Replacing the long-range repulsion in an acyclic C₁₂H₁₄ non-Kekulé diradical by a short-range lower bound

The molecule is C₁₂H₁₄, with the SMILES [CH2]C(=CC=C)C(=C)C([CH2])=CC=C. Its 12 carbons, numbered in that order, have one π orbital each, and the 11 bonds are 1–2–3–4–5, 6–7, 8–9, 10–11–12, 2–6, 6–8 and 8–10. The Hamiltonian is H = −t Σ hᵢⱼ + U Σ nᵢ↑nᵢ↓ + Σ Vᵢⱼ(nᵢ − 1)(nⱼ − 1), where hᵢⱼ = Σσ (c†ᵢσ cⱼσ + h.c.) hops along a bond. Here t = 2.4 eV and U = 11.13 eV. The geometry is idealized as flat, with bonds of 1.4 Å and 120° angles; 6–2–3–4, 1–2–6–7, 2–3–4–5, 2–6–8–10, 6–8–10–11 and 8–10–11–12 are trans. The last sum has each pair of atoms once. At r Å apart, Vᵢⱼ is the Mataga–Nishimoto form U/(1 + Ur/14.4) rounded to 0.01 eV, which at the shortest distances gives 5.35 eV at 1.40 Å, 3.87 eV at 2.425 Å and 3.52 eV at 2.80 Å.

E₀ is the lowest energy of this finite Pariser–Parr–Pople model with 12 π electrons. How much of the repulsion can a short-range model keep, while staying below it as an operator?

Bounds are rounded outwards (lower ones down, upper ones up), and the uniform repulsion W is rounded down. Errors come from the printed numbers.

Up to one-body terms the repulsion is ½Σᵢⱼ Vᵢⱼnᵢnⱼ, with Vᵢᵢ = U. Some of its rows are:
atom 1: 11.13, 5.35, 3.87, 3.52, 2.62, 3.87, 2.88, 3.52, 3.87, 2.62, 2.27, 1.87
atom 2: 5.35, 11.13, 5.35, 3.87, 2.88, 5.35, 3.87, 3.87, 3.52, 2.88, 2.34, 1.95
atom 3: 3.87, 5.35, 11.13, 5.35, 3.87, 3.87, 3.52, 2.88, 2.62, 2.34, 1.95, 1.68
atom 4: 3.52, 3.87, 5.35, 11.13, 5.35, 2.88, 2.62, 2.34, 2.27, 1.95, 1.68, 1.47
atom 5: 2.62, 2.88, 3.87, 5.35, 11.13, 2.34, 2.27, 1.95, 1.87, 1.68, 1.47, 1.31
atom 6: 3.87, 5.35, 3.87, 2.88, 2.34, 11.13, 5.35, 5.35, 3.87, 3.87, 2.88, 2.34

Put xᵢ = nᵢ − 1, so that Σxᵢ = 0; all eigenvalues below are on such neutral vectors. If V − W is positive semidefinite on them, dropping ½x·(V − W)x can only lower the energy. This is Onsager's argument, and it leaves the repulsion W and a one-body potential. The simpler model's ground state, tried in the full H, also gives an upper bound. A uniform on-site W can be as large as V's least eigenvalue, 4.538 eV, whose charge pattern is (0.15, −0.47, 0.25, −0.12, 0.03, 0.55, −0.23, −0.47, 0.15, 0.25, −0.12, 0.03). With W = 4.53 eV, the dropped term's mean in H's numerical ground state is spread over V's eigenvectors as follows.

eigenvalue v | ⟨x²⟩ along it | ½(v − 4.53)⟨x²⟩
4.538 | 0.5227 | 0.002
4.826 | 0.4927 | 0.073
5.214 | 0.4480 | 0.153
5.488 | 0.4399 | 0.211
6.028 | 0.4048 | 0.303
6.493 | 0.2394 | 0.235
6.925 | 0.2489 | 0.298
8.630 | 0.1181 | 0.242
9.204 | 0.1479 | 0.346
12.188 | 0.0749 | 0.287
17.143 | 0.0199 | 0.125

A small semidefinite program then chooses, for each of three ranges, a W that is positive semidefinite on neutral vectors and makes that mean nearly least, and V − W ⪰ 0 is checked exactly after rounding. The table has one entry of each symmetry class where some W isn't 0.

atom or pair | V | W on-site | W up to one bond | W up to two bonds
1 | 11.13 | 5.96 | 6.49 | 6.05
2 | 11.13 | 3.97 | 6.04 | 6.25
3 | 11.13 | 5.30 | 5.95 | 6.44
4 | 11.13 | 3.82 | 6.54 | 8.01
5 | 11.13 | 7.04 | 7.69 | 8.98
6 | 11.13 | 4.31 | 5.41 | 7.05
7 | 11.13 | 5.66 | 6.63 | 7.13
1–2 | 5.35 | 0 | 0.88 | 0.63
2–3 | 5.35 | 0 | 0.86 | 0.78
2–6 | 5.35 | 0 | 0.65 | 1.33
3–4 | 5.35 | 0 | 0.68 | 1.63
4–5 | 5.35 | 0 | 1.59 | 2.90
6–7 | 5.35 | 0 | 0.45 | 1.48
1–3 | 3.87 | 0 | 0 | −0.27
1–6 | 3.87 | 0 | 0 | 0.29
2–4 | 3.87 | 0 | 0 | 0.17
2–7 | 3.87 | 0 | 0 | 0.27
2–8 | 3.87 | 0 | 0 | 0.29
3–5 | 3.87 | 0 | 0 | 0.88
3–6 | 3.87 | 0 | 0 | 0.15

Each interacting model's energy is certified by Barta's inequality in Lieb's cone of spin-reflection-positive states, in about 14 s. The best determinant found, with Sᶻ = 1, gives −17.594 eV, which is 2.094 eV above the last row's upper bound. Errors are measured from that bound, as shares of this correlation energy.

W | largest eigenvalue of V − W | dropped term's mean in H's state | Σ⟨nᵢ↑nᵢ↓⟩ in the simpler model | E₀ ≥ | E₀ ≤ | lower bound's error
none (Hartree) | 17.14 | 9.426 | degenerate | −32.941 | – | 633%
uniform on-site | 12.61 | 2.275 | 1.88 | −22.277 | −19.310 | 124%
on-site | 12.11 | 1.575 | 1.76 | −21.445 | −19.473 | 84%
up to one bond | 8.83 | 0.699 | 1.66 | −20.431 | −19.639 | 35%
up to two bonds | 6.77 | 0.450 | 1.63 | −20.159 | −19.665 | 22%
all of V | 0.00 | 0.000 | 1.58 | −19.689 | −19.688 | –

Cutting V off in the fluctuations x, while keeping the one-body potential, isn't safe. Taking U alone or U and the bonds' Vᵢⱼ as W leaves least eigenvalues of −6.59 and −8.58 eV in V − W, and gives energies of about −13.467 and −19.633 eV, both above E₀.